Replacing the long-range repulsion in a C₁₂H₁₂ hydrocarbon with one square by a short-range lower bound

The molecule is C₁₂H₁₂, with the SMILES C=CC=CC1=CC(C=CC=C)=C1. Its 12 carbons, numbered in that order, have one π orbital each, and the 12 bonds are 1–2–…–11, 5–12 and 7–12. The Hamiltonian is H = −t Σ hᵢⱼ + U Σ nᵢ↑nᵢ↓ + Σ Vᵢⱼ(nᵢ − 1)(nⱼ − 1), where hᵢⱼ = Σσ (c†ᵢσ cⱼσ + h.c.) hops along a bond. Here t = 2.4 eV and U = 8 eV. The geometry is idealized as flat, with bonds of 1.4 Å, regular rings, radial bonds from the rings and 120° angles in the chains; 1–2–3–4, 2–3–4–5, 3–4–5–6, 12–7–8–9, 7–8–9–10 and 8–9–10–11 are trans. The last sum has each pair of atoms once. At r Å apart, Vᵢⱼ is the screened form U/(2√(1 + 0.6117r²)) rounded to 0.01 eV, which at the shortest distances gives 2.70 eV at 1.40 Å, 2.17 eV at 1.98 Å and 1.87 eV at 2.42 Å.

E₀ is the lowest energy of this finite Pariser–Parr–Pople model with 12 π electrons. How much of the repulsion can a short-range model keep, while staying below it as an operator?

Bounds are rounded outwards (lower ones down, upper ones up), and the uniform repulsion W is rounded down. Errors come from the printed numbers.

Up to one-body terms the repulsion is ½Σᵢⱼ Vᵢⱼnᵢnⱼ, with Vᵢᵢ = U. Its rows for inequivalent atoms are:
atom 1: 8.00, 2.70, 1.87, 1.31, 1.02, 0.81, 0.76, 0.63, 0.56, 0.49, 0.44, 0.92
atom 2: 2.70, 8.00, 2.70, 1.87, 1.31, 0.99, 0.89, 0.72, 0.63, 0.54, 0.49, 1.09
atom 3: 1.87, 2.70, 8.00, 2.70, 1.87, 1.28, 1.15, 0.89, 0.76, 0.63, 0.56, 1.53
atom 4: 1.31, 1.87, 2.70, 8.00, 2.70, 1.77, 1.42, 1.03, 0.89, 0.72, 0.63, 1.77
atom 5: 1.02, 1.31, 1.87, 2.70, 8.00, 2.70, 2.17, 1.42, 1.15, 0.89, 0.76, 2.70
atom 6: 0.81, 0.99, 1.28, 1.77, 2.70, 8.00, 2.70, 1.77, 1.53, 1.09, 0.92, 2.17

Put xᵢ = nᵢ − 1, so that Σxᵢ = 0; all eigenvalues below are on such neutral vectors. If V − W is positive semidefinite on them, dropping ½x·(V − W)x can only lower the energy. This is Onsager's argument, and it leaves the repulsion W and a one-body potential. The simpler model's ground state, tried in the full H, also gives an upper bound. A uniform on-site W can be as large as V's least eigenvalue, 4.632 eV, whose charge pattern is (0.03, −0.04, 0.15, −0.26, 0.51, −0.38, 0.51, −0.26, 0.15, −0.04, 0.03, −0.38). With W = 4.63 eV, the dropped term's mean in H's numerical ground state is spread over V's eigenvectors as follows.

eigenvalue v | ⟨x²⟩ along it | ½(v − 4.63)⟨x²⟩
4.632 | 0.4877 | 0.0005
4.821 | 0.5133 | 0.049
4.933 | 0.4945 | 0.075
4.998 | 0.4423 | 0.081
5.315 | 0.4149 | 0.142
5.576 | 0.3468 | 0.164
5.880 | 0.2645 | 0.165
6.464 | 0.2001 | 0.183
7.320 | 0.1586 | 0.213
9.998 | 0.0732 | 0.196
12.296 | 0.0326 | 0.125

A small semidefinite program then chooses, for each of three ranges, a W that is positive semidefinite on neutral vectors and makes that mean nearly least, and V − W ⪰ 0 is checked exactly after rounding. The table has one entry of each symmetry class where some W isn't 0.

atom or pair | V | W on-site | W up to one bond | W up to two bonds
1 | 8.00 | 5.89 | 6.52 | 7.17
2 | 8.00 | 4.41 | 5.65 | 6.76
3 | 8.00 | 4.75 | 5.04 | 6.30
4 | 8.00 | 5.03 | 5.52 | 5.68
5 | 8.00 | 4.05 | 5.36 | 6.07
6 | 8.00 | 5.08 | 5.54 | 6.11
1–2 | 2.70 | 0 | 0.91 | 1.73
2–3 | 2.70 | 0 | 0.22 | 1.35
3–4 | 2.70 | 0 | 0.29 | 0.74
4–5 | 2.70 | 0 | 0.55 | 0.74
5–6 | 2.70 | 0 | 0.42 | 1.00
5–12 | 2.70 | 0 | 0.37 | 0.90
1–3 | 1.87 | 0 | 0 | 0.77
2–4 | 1.87 | 0 | 0 | 0.28
3–5 | 1.87 | 0 | 0 | 0.21
4–6 | 1.77 | 0 | 0 | 0.21
4–12 | 1.77 | 0 | 0 | −0.06
5–7 | 2.17 | 0 | 0 | 0.59
6–12 | 2.17 | 0 | 0 | 0.43

Each interacting model's energy is certified by Barta's inequality in Lieb's cone of spin-reflection-positive states, in about 6.4 s. The best determinant found, which breaks spin symmetry with |n↑ − n↓| up to 0.70, gives −19.836 eV, which is 1.967 eV above the last row's upper bound. Errors are measured from that bound, as shares of this correlation energy.

W | largest eigenvalue of V − W | dropped term's mean in H's state | Σ⟨nᵢ↑nᵢ↓⟩ in the simpler model | E₀ ≥ | E₀ ≤ | lower bound's error
none (Hartree) | 12.30 | 9.332 | degenerate | −34.269 | – | 634%
uniform on-site | 7.67 | 1.394 | 1.90 | −23.326 | −21.655 | 77%
on-site | 7.42 | 1.076 | 1.85 | −22.983 | −21.682 | 60%
up to one bond | 5.94 | 0.540 | 1.79 | −22.374 | −21.769 | 29%
up to two bonds | 3.47 | 0.230 | 1.74 | −22.042 | −21.796 | 12%
all of V | 0.00 | 0.000 | 1.71 | −21.804 | −21.803 | –

Cutting V off in the fluctuations x, while keeping the one-body potential, isn't safe. Taking U alone or U and the bonds' Vᵢⱼ as W leaves least eigenvalues of −3.37 and −3.70 eV in V − W, and gives energies of about −17.951 and −21.580 eV, both above E₀.